Li₂⁵⁺ at a bond length of 2, lowest δg state: bounding the mean inverse distance from a nucleus from both sides by a moment bootstrap

An electron moves around two fixed nuclei on the z axis: A, of charge 3, at z = −1, and B, of charge 3, at z = 1. Its distances are a from A and b from B. E is the lowest level with angular momentum 2 about the z axis. In atomic units, without the constant Coulomb energy between A and B,
  H = −∇²/2 + V, with V = −3/a − 3/b.
Take it as known from a trial state that E ≤ −1.58746. The trial state's other means are not bounds, however. The task is to bound the mean inverse distance from a nucleus in the exact state, without a basis set.

Use the prolate spheroidal coordinates λ = (a + b)/2 and μ = (a − b)/2, and let p = λ² − μ², so that λ ≥ 1, −1 ≤ μ ≤ 1 and V = −6λ/p. The lowest state is unique and has no nodes beyond those that its symmetry forces, so it is χ times a function of λ and μ that is even in μ, where χ = (x + iy)². As ∇²χ = 0, ∇²(χf) = χΔf, where Δf = ∇²f + 2∇χ·∇f/χ. Then
  |∇λ|² = (λ² − 1)/p, |∇μ|² = (1 − μ²)/p, ∇λ·∇μ = 0, Δλ = 6λ/p, Δμ = −6μ/p.
The quantity to bound is the mean of O = λ/p. In the trial state, which comes from a large variational calculation, this mean is about 0.4529 (computed).

Let ψ be the lowest state, ⟨X⟩ the mean of X with weight |ψ|², and g = ∇ ln(ψ/χ). For any function f, ⟨f(H − E)⟩ = 0, which after integrating by parts reads
  ⟨f|g|²/2 + f(V − E) − Δf/4⟩ = 0.
For any vector field Y, integrating by parts gives
  ⟨Y·g + div Y/2⟩ = 0,
where div includes the weight |χ|², so that div(h∇v) = ∇h·∇v + hΔv. Here Y and ∇f must stay bounded near the charges, have no jumps, and grow at most like a power, so that no boundary term is left. The bootstrap keeps a few of these identities, forgets that they come from a wave function, and allows any probability distribution of the configuration and of g that satisfies them. The bound is the most extreme mean of any allowed distribution. An identity that this distribution already satisfies can't improve it alone. One that it violates may not either, if other distributions tie with it. To prove a bound, add the identities with multipliers, so that f and Y become sums. Completing the square in g gives
  ⟨f(V − E) − Δf/4 + div Y/2 − |Y|²/(2f)⟩ ≤ 0, provided that f ≥ 0.
As f ≥ 0, this stays true with E raised to −1.58746. Call the function in these brackets U. Then if O + U ≥ C everywhere, ⟨O⟩ ≥ C, and if O − U ≤ C everywhere, ⟨O⟩ ≤ C. “Proved” means that this was verified rigorously for all configurations by Bernstein subdivision. Proved bounds are rounded outwards. Limits are for ε → 0⁺, and a vanishing probability can still add to a mean that is large there. The distributions are rounded, so they meet even the kept identities only to within about 3% of their terms.

Each round scans a list of 26 simple identities for single additions, taking each f with its matching Y. It also looks for groups, by adding all the identities up to some degree and, if they gain, dropping the least useful in turn. It sets aside additions that gain too little, are numerically doubtful, or would bring more than 6 new identities or 14 in all. Of the rest it keeps the one with the largest estimate of ln(old gap/new gap)/(n + 1), even if another has a better bound. Here n is the number of identities added, and the gap is to the trial state's mean of O. Any other additions shown are picked afterwards, and only if their bounds are worse and don't nearly tie. The tests on the distributions also come afterwards, and play no part in the choice.

First the lower bound. Start with (1) and (2):
  (1) f = 1: ⟨|g|²⟩/2 − 6⟨λ/p⟩ − E = 0.
  (2) Y = ∇λ: ⟨∇λ·g⟩ + 3⟨λ/p⟩ = 0.
With f = 0.366 and Y = 0.4∇λ, ⟨O⟩ ≥ 0.362 is proved.
The allowed distribution with the smallest ⟨O⟩ is about this one (computed), which no wave function has:
  probability 0.97 at λ = 3, μ = 1 (on the axis, 2.0 from B), with g = −1.09∇λ
  probability 0.03 at λ = 1/ε + 1, μ = 0 (far away, in the midplane), with g = −1.09∇λ

Round 1. Some of the candidate identities, tested on this distribution with E = −1.58746:
  (3) Y = μ∇μ: ⟨μ∇μ·g⟩ + ⟨1/p⟩/2 − 7⟨μ²/p⟩/2 = 0.
    Here the left side is 0 + 0.061 − 0.424 ≈ −0.363.
  (4) f = λ: ⟨λ|g|²⟩/2 − 3⟨λ/p⟩/2 − 6⟨λ²/p⟩ − E⟨λ⟩ = 0.
    Here the left side tends to +∞.
  (5) Y = λ∇λ: ⟨λ∇λ·g⟩ + 7⟨λ²/p⟩/2 − ⟨1/p⟩/2 = 0.
    Here the left side tends to −∞.
Adding identities to those kept so far would give (computed):
  (3): ⟨O⟩ ≥ 0.417
  (4) and (5): ⟨O⟩ ≥ 0.399
Keep (3). With f = 1.1 and Y = 1.6∇λ − 0.4μ∇μ, ⟨O⟩ ≥ 0.416 is proved.
The allowed distribution with the smallest ⟨O⟩ is about this one (computed), which no wave function has:
  probability 1 at λ = 2.46, μ = 0.4 (2.1 from B), with g = −1.45∇λ + 0.15∇μ

Round 2. Some of the candidate identities, tested on this distribution with E = −1.58746:
  (6) Y = μ²∇λ: ⟨μ²∇λ·g⟩ + 3⟨λμ²/p⟩ = 0.
    Here the left side is −0.199 + 0.200 ≈ 0.001.
  (4) as above.
    Here the left side is 2.22 − 0.63 − 6.16 + 3.91 ≈ −0.66.
  (5) as above.
    Here the left side is −3.06 + 3.60 − 0.08 ≈ 0.46.
  (7) f = λμ²: ⟨λμ²|g|²⟩/2 − ⟨λ/p⟩/2 + 2⟨λμ²/p⟩ − 6⟨λ²μ²/p⟩ − E⟨λμ²⟩ = 0.
    Here the left side is 0.355 − 0.209 + 0.134 − 0.986 + 0.625 ≈ −0.081.
  (8) Y = λμ²∇λ: ⟨λμ²∇λ·g⟩ + 7⟨λ²μ²/p⟩/2 − ⟨μ²/p⟩/2 = 0.
    Here the left side is −0.489 + 0.575 − 0.014 ≈ 0.072.
  (9) Y = λμ∇μ: ⟨λμ∇μ·g⟩ + ⟨λ/p⟩/2 − 7⟨λμ²/p⟩/2 = 0.
    Here the left side is 0.021 + 0.209 − 0.234 ≈ −0.004.
Adding identities to those kept so far would give (computed):
  (6): no gain (meaning under about 1% of what is left to gain)
  (4) and (5): ⟨O⟩ ≥ 0.435
  (7) and (8): ⟨O⟩ ≥ 0.417
  (9): no gain
Keep (4) and (5). Leaving one of them out would give, for example (computed):
  (4) alone: no gain
With f = 0.833 + 0.203λ and Y = (1.2 + 0.36λ)∇λ − 0.5μ∇μ, ⟨O⟩ ≥ 0.4339 is proved.
The allowed distribution with the smallest ⟨O⟩ is about this one (computed), which no wave function has:
  probability 0.68 at λ = 2.02, μ = 0 (in the midplane), with g = −1.55∇λ
  probability 0.32 at λ = 3.55, μ = 1 (on the axis, 2.6 from B), with g = −1.59∇λ + 0.32∇μ
  probability 0.045ε at λ = 1/ε + 1, μ = 1 (far away, on the axis, on the side of B), with g = −1.77∇λ

Round 3. Some of the candidate identities, tested on this distribution with E = −1.58746:
  (6) as above.
    Here the left side is −0.509 + 0.294 ≈ −0.215.
  (10) Y = λ²μ∇μ: ⟨λ²μ∇μ·g⟩ + ⟨λ²/p⟩/2 − 7⟨λ²μ²/p⟩/2 = 0.
    Here the left side is 0 + 0.51 − 1.22 ≈ −0.71.
  (9) as above.
    Here the left side is 0 + 0.217 − 0.343 ≈ −0.126.
Adding identities to those kept so far would give (computed):
  (6): ⟨O⟩ ≥ 0.4489
  (10): ⟨O⟩ ≥ 0.4503
  (9): ⟨O⟩ ≥ 0.4520
Keep (9). With f = 0.46679 + 0.4434λ and Y = (0.637 + 0.79λ)∇λ + (−0.083μ − 0.21λμ)∇μ, ⟨O⟩ ≥ 0.45202 is proved.
The allowed distribution with the smallest ⟨O⟩ is about this one (computed), which no wave function has:
  probability 0.933 at λ = 2.45, μ = 0.4 (2.1 from B), with g = −1.66∇λ + 0.15∇μ
  probability 0.043 at λ = 1, μ = 0.4 (between A and B, 0.60 from B), with g = −1.57∇λ + 0.13∇μ
  probability 0.024 at λ = 2.3, μ = 0.4 (1.9 from B), with g = −1.65∇λ + 0.15∇μ
  probability 0.1ε at λ = 1/ε + 1, μ = 0 (far away, in the midplane), with g = −1.78∇λ

Round 4. Some of the candidate identities, tested on this distribution with E = −1.58746:
  (11) f = λ²: ⟨λ²|g|²⟩/2 + ⟨1/p⟩/2 − 7⟨λ²/p⟩/2 − 6⟨λ³/p⟩ − E⟨λ²⟩ = 0.
    Here the left side tends to +∞.
  (12) Y = λ²∇λ: ⟨λ²∇λ·g⟩ + 4⟨λ³/p⟩ − ⟨λ/p⟩ = 0.
    Here the left side tends to −∞.
  (13) Y = λμ³∇μ: ⟨λμ³∇μ·g⟩ + 3⟨λμ²/p⟩/2 − 9⟨λμ⁴/p⟩/2 = 0.
    Here the left side is 0.004 + 0.109 − 0.052 ≈ 0.061.
  (14) f = μ²: ⟨μ²|g|²⟩/2 − ⟨1/p⟩/2 + 7⟨μ²/p⟩/2 − 6⟨λμ²/p⟩ − E⟨μ²⟩ = 0.
    Here the left side is 0.181 − 0.108 + 0.121 − 0.435 + 0.254 ≈ 0.013.
  (6) as above.
    Here the left side is −0.217 + 0.218 ≈ 0.001.
Adding identities to those kept so far would give (computed):
  (11) and (12): ⟨O⟩ ≥ 0.45207
  (13): ⟨O⟩ ≥ 0.45266
  (6) and (14): ⟨O⟩ ≥ 0.45229
Keep (13). With f = 0.47528 + 0.45628λ and Y = (0.6533 + 0.813λ)∇λ + (−0.0863μ − 0.216λμ + 0.0106λμ³)∇μ, ⟨O⟩ ≥ 0.45265 is proved.

Now the upper bound. Start with (1) and (2).
With f = 0.33 and Y = ∇λ, ⟨O⟩ ≤ 1 is proved.
The allowed distribution with the largest ⟨O⟩ is about this one (computed), which no wave function has:
  probability 1 at λ = 3, μ = 1 (on the axis, 2.0 from B), with g = −3.03∇λ
  probability 1.2ε at λ = 1 + ε, μ = 1 (at B), with g = −3.03∇λ

Round 1. Some of the candidate identities, tested on this distribution with E = −1.58746:
  (14) as above.
    Here the left side is 4.59 − 0.36 + 2.54 − 5.85 + 1.59 ≈ 2.51.
  (6) as above.
    Here the left side is −3.03 + 2.93 ≈ −0.10.
  (3) as above.
    Here the left side is 0 + 0.36 − 2.54 ≈ −2.18.
  (4) as above.
    Here the left side is 13.8 − 1.5 − 10.4 + 4.8 ≈ 6.7.
  (5) as above.
    Here the left side is −9.09 + 6.04 − 0.36 ≈ −3.41.
Adding identities to those kept so far would give (computed):
  (6) and (14): ⟨O⟩ ≤ 0.53
  (3): ⟨O⟩ ≤ 0.50
  (4) and (5): no gain
Keep (3). With f = 0.95 and Y = 1.8∇λ − 0.6μ∇μ, ⟨O⟩ ≤ 0.501 is proved.
The allowed distribution with the largest ⟨O⟩ is about this one (computed), which no wave function has:
  probability 1 at λ = 2.08, μ = 0.41 (1.7 from B), with g = −1.89∇λ + 0.26∇μ

Round 2. Some of the candidate identities, tested on this distribution with E = −1.58746:
  (4) as above.
    Here the left side is 2.99 − 0.75 − 6.24 + 3.30 ≈ −0.70.
  (5) as above.
    Here the left side is −3.14 + 3.64 − 0.12 ≈ 0.38.
  (9) as above.
    Here the left side is 0.044 + 0.250 − 0.294 ≈ 0.000.
  (11) as above.
    Here the left side is 6.2 + 0.1 − 3.6 − 13.0 + 6.9 ≈ −3.4.
  (14) as above.
    Here the left side is 0.241 − 0.120 + 0.141 − 0.505 + 0.267 ≈ 0.024.
  (6) as above.
    Here the left side is −0.254 + 0.252 ≈ −0.002.
Adding identities to those kept so far would give (computed):
  (4), (5), (9) and (11): ⟨O⟩ ≤ 0.462
  (4) and (5): no gain
  (6) and (14): ⟨O⟩ ≤ 0.498
  (6): no gain
Keep (4), (5), (9) and (11). Leaving one of them out would give, for example (computed):
  (4), (5) and (11) alone: ⟨O⟩ ≤ 0.466
  (4), (5) and (9) alone: no gain
With f = 2.5885 − 0.43λ + 0.025λ² and Y = (3.9 − 0.42λ)∇λ + (0.15λμ − 1.31μ)∇μ, ⟨O⟩ ≤ 0.4623 is proved.
The allowed distribution with the largest ⟨O⟩ is about this one (computed), which no wave function has:
  probability 0.53 at λ = 1.8, μ = 0.41 (1.4 from B), with g = −1.66∇λ + 0.22∇μ
  probability 0.47 at λ = 3.18, μ = 0.41 (2.8 from B), with g = −1.74∇λ + 0.23∇μ

Round 3. Some of the candidate identities, tested on this distribution with E = −1.58746:
  (14) as above.
    Here the left side is 0.200 − 0.110 + 0.129 − 0.465 + 0.267 ≈ 0.021.
  (6) as above.
    Here the left side is −0.234 + 0.232 ≈ −0.002.
  (12) as above.
    Here the left side is −9.7 + 10.1 − 0.5 ≈ −0.1.
  (15) f = λ³: ⟨λ³|g|²⟩/2 + 3⟨λ/p⟩/2 − 6⟨λ³/p⟩ − 6⟨λ⁴/p⟩ − E⟨λ³⟩ = 0.
    Here the left side is 24.1 + 0.7 − 15.2 − 39.9 + 28.9 ≈ −1.4.
  (16) Y = λ³∇λ: ⟨λ³∇λ·g⟩ + 9⟨λ⁴/p⟩/2 − 3⟨λ²/p⟩/2 = 0.
    Here the left side is −27.8 + 29.9 − 1.6 ≈ 0.5.
Adding identities to those kept so far would give (computed):
  (6), (12), (14), (15) and (16): ⟨O⟩ ≤ 0.4561
  (12): ⟨O⟩ ≤ 0.4606
  (6): no gain
  (6) and (14): ⟨O⟩ ≤ 0.4600
  (15) and (16): ⟨O⟩ ≤ 0.4600
Keep (6), (12), (14), (15) and (16). Leaving one of them out would give, for example (computed):
  (6), (12), (14) and (15) alone: ⟨O⟩ ≤ 0.4592
  (6), (14), (15) and (16) alone: ⟨O⟩ ≤ 0.4588
With f = 1.503 + 0.366λ − 0.2904λ² + 0.09μ² + 0.0337λ³ and Y = (2.488 + 0.63λ − 0.5λ² + 0.17μ² + 0.06λ³)∇λ + (0.17λμ − 1.02μ)∇μ, ⟨O⟩ ≤ 0.4563 is proved.
One more round was tried, but did not end in a better proved bound.

Together, 0.45265 ≤ ⟨O⟩ ≤ 0.4563.